Temple's inequality for Rydberg atoms with blockade on a pentagonal prism

The bonds ⟨ij⟩ are 1–2, 1–5, 1–6, 2–3, 2–7, 3–4, 3–8, 4–5, 4–9, 5–10, 6–7, 6–10, 7–8, 8–9, 9–10. Each atom is 0 or 1 (excited, at energy δ), and bonded atoms are never both excited. Each allowed flip has amplitude −g. Enclose the lowest eigenvalue E₀ for
  (a) g = 1; δ = −6
  (b) g = 1; δ = −2

Bounds on energies and overlaps are rounded outwards (lower ones down, upper ones up). Percentages come from the rounded numbers as printed.

(a) No off-diagonal element is positive, so by Perron–Frobenius some ground state is nonnegative and has every symmetry. Up to the site permutations (1 10 4 8 2 6 5 9 3 7) and (1 4)(2 3)(6 9)(7 8), the amplitudes (with their weights) are ψ₁ on 0000000000 (1), ψ₂ on 1000000000 (10), ψ₃ on 1010000000 (10), ψ₄ on 1000001000 (10), ψ₅ on 1000000100 (10), ψ₆ on 1010001000 (10), ψ₇ on 1010000010 (20), ψ₈ on 1010001010 (10). The weight w counts the configurations that share an amplitude. H is symmetric for the squared norm Σ wψ², and ⟨H⟩ = Σ wψ(Hψ)/Σ wψ². On the amplitudes, H acts as
  (Hψ)₁ = −10ψ₂
  (Hψ)₂ = −ψ₁ − 6ψ₂ − 2ψ₃ − 2ψ₄ − 2ψ₅
  (Hψ)₃ = −2ψ₂ − 12ψ₃ − ψ₆ − 2ψ₇
  (Hψ)₄ = −2ψ₂ − 12ψ₄ − 2ψ₆ − 2ψ₇
  (Hψ)₅ = −2ψ₂ − 12ψ₅ − 2ψ₇
  (Hψ)₆ = −ψ₃ − 2ψ₄ − 18ψ₆ − 2ψ₈
  (Hψ)₇ = −ψ₃ − ψ₄ − ψ₅ − 18ψ₇ − ψ₈
  (Hψ)₈ = −2ψ₆ − 2ψ₇ − 24ψ₈

Delete row and column 8. What is left maps (1, 1, 2, 2, 1, 3, 3) to (−10, −17, −35, −38, −20, −60, −59), so none of its levels is below the smallest entry-by-entry ratio of the second vector to the first (Barta). By interlacing, the second level of these equations is at least β = −20. Then ⟨(H − E₀)(H − β)⟩ ≥ 0 gives E₀ ≥ ⟨H⟩ − σ²/(β − ⟨H⟩), for a state of variance σ² with ⟨H⟩ < β (Temple), while E₀ ≤ ⟨H⟩.

ψ = (0, 0, 0, 0, 0, 1, 1, 4) has Hψ = (0, 0, −3, −4, −2, −26, −22, −100), and
  ⟨ψ|ψ⟩ = 10 + 20 + 160 = 190
  ⟨ψ|Hψ⟩ = −260 − 440 − 4000 = −4700
  ⟨Hψ|Hψ⟩ = 90 + 160 + 40 + 6760 + 9680 + 100000 = 116730
So ⟨H⟩ = −4700/190 = −470/19 ≤ −24.7368 and σ² = 116730/190 − (4700/190)² ≈ 2.4571. In terms of the three sums, Temple's bound is (β⟨ψ|Hψ⟩ − ⟨Hψ|Hψ⟩)/(β⟨ψ|ψ⟩ − ⟨ψ|Hψ⟩), so E₀ ≥ [−20·(−4700) − 116730]/[−20·190 + 4700] = −2273/90 ≥ −25.2556.

ψ = (0, 0, 1, 1, 0, 4, 2, 13) has Hψ = (0, −4, −20, −24, −4, −101, −51, −324), and
  ⟨ψ|ψ⟩ = 10 + 10 + 160 + 80 + 1690 = 1950
  ⟨ψ|Hψ⟩ = −200 − 240 − 4040 − 2040 − 42120 = −48640
  ⟨Hψ|Hψ⟩ = 160 + 4000 + 5760 + 160 + 102010 + 52020 + 1049760 = 1213870
So ⟨H⟩ = −48640/1950 = −4864/195 ≤ −24.9435 and σ² = 1213870/1950 − (48640/1950)² ≈ 0.3148. Then E₀ ≥ [−20·(−48640) − 1213870]/[−20·1950 + 48640] ≥ −25.0073. This state's squared overlap with the ground state is at least (β − ⟨H⟩)/(β − E₀) (Eckart), and so by the lower bound at least 0.987.

Hence −25.0073 ≤ E₀ ≤ −24.9435, a gap of 6.8% of the trial energy's depth below the best unsymmetrized configuration (at −24). Numerically (uncertified) E₀ ≈ −24.9661, so the lower bound has 65% of the slack.

(b) Now
  (Hψ)₁ = −10ψ₂
  (Hψ)₂ = −ψ₁ − 2ψ₂ − 2ψ₃ − 2ψ₄ − 2ψ₅
  (Hψ)₃ = −2ψ₂ − 4ψ₃ − ψ₆ − 2ψ₇
  (Hψ)₄ = −2ψ₂ − 4ψ₄ − 2ψ₆ − 2ψ₇
  (Hψ)₅ = −2ψ₂ − 4ψ₅ − 2ψ₇
  (Hψ)₆ = −ψ₃ − 2ψ₄ − 6ψ₆ − 2ψ₈
  (Hψ)₇ = −ψ₃ − ψ₄ − ψ₅ − 6ψ₇ − ψ₈
  (Hψ)₈ = −2ψ₆ − 2ψ₇ − 8ψ₈

Delete row and column 8. What is left maps (5, 4, 4, 5, 3, 5, 4) to (−40, −37, −37, −46, −28, −44, −36), so β = −28/3.

ψ = (1, 1, 1, 2, 1, 3, 2, 4) has Hψ = (−10, −11, −13, −20, −10, −31, −20, −42), and
  ⟨ψ|ψ⟩ = 1 + 10 + 10 + 40 + 10 + 90 + 80 + 160 = 401
  ⟨ψ|Hψ⟩ = −10 − 110 − 130 − 400 − 100 − 930 − 800 − 1680 = −4160
  ⟨Hψ|Hψ⟩ = 100 + 1210 + 1690 + 4000 + 1000 + 9610 + 8000 + 17640 = 43250
So ⟨H⟩ = −4160/401 ≤ −10.3740 and σ² = 43250/401 − (4160/401)² ≈ 0.2341. Then E₀ ≥ [−(28/3)·(−4160) − 43250]/[−(28/3)·401 + 4160] = −6635/626 ≥ −10.5991.

ψ = (4, 4, 5, 7, 3, 11, 7, 15) has Hψ = (−40, −42, −53, −72, −34, −115, −72, −156), and
  ⟨ψ|ψ⟩ = 16 + 160 + 250 + 490 + 90 + 1210 + 980 + 2250 = 5446
  ⟨ψ|Hψ⟩ = −160 − 1680 − 2650 − 5040 − 1020 − 12650 − 10080 − 23400 = −56680
  ⟨Hψ|Hψ⟩ = 1600 + 17640 + 28090 + 51840 + 11560 + 132250 + 103680 + 243360 = 590020
So ⟨H⟩ = −56680/5446 ≤ −10.4076 and σ² = 590020/5446 − (56680/5446)² ≈ 0.0211. Then E₀ ≥ [−(28/3)·(−56680) − 590020]/[−(28/3)·5446 + 56680] ≥ −10.4274. This state's squared overlap with the ground state is at least 0.981.

Hence −10.4274 ≤ E₀ ≤ −10.4076, a gap of 0.82% of the trial energy's depth below the best unsymmetrized configuration (at −8). Numerically E₀ ≈ −10.4109, so the lower bound has 83% of the slack.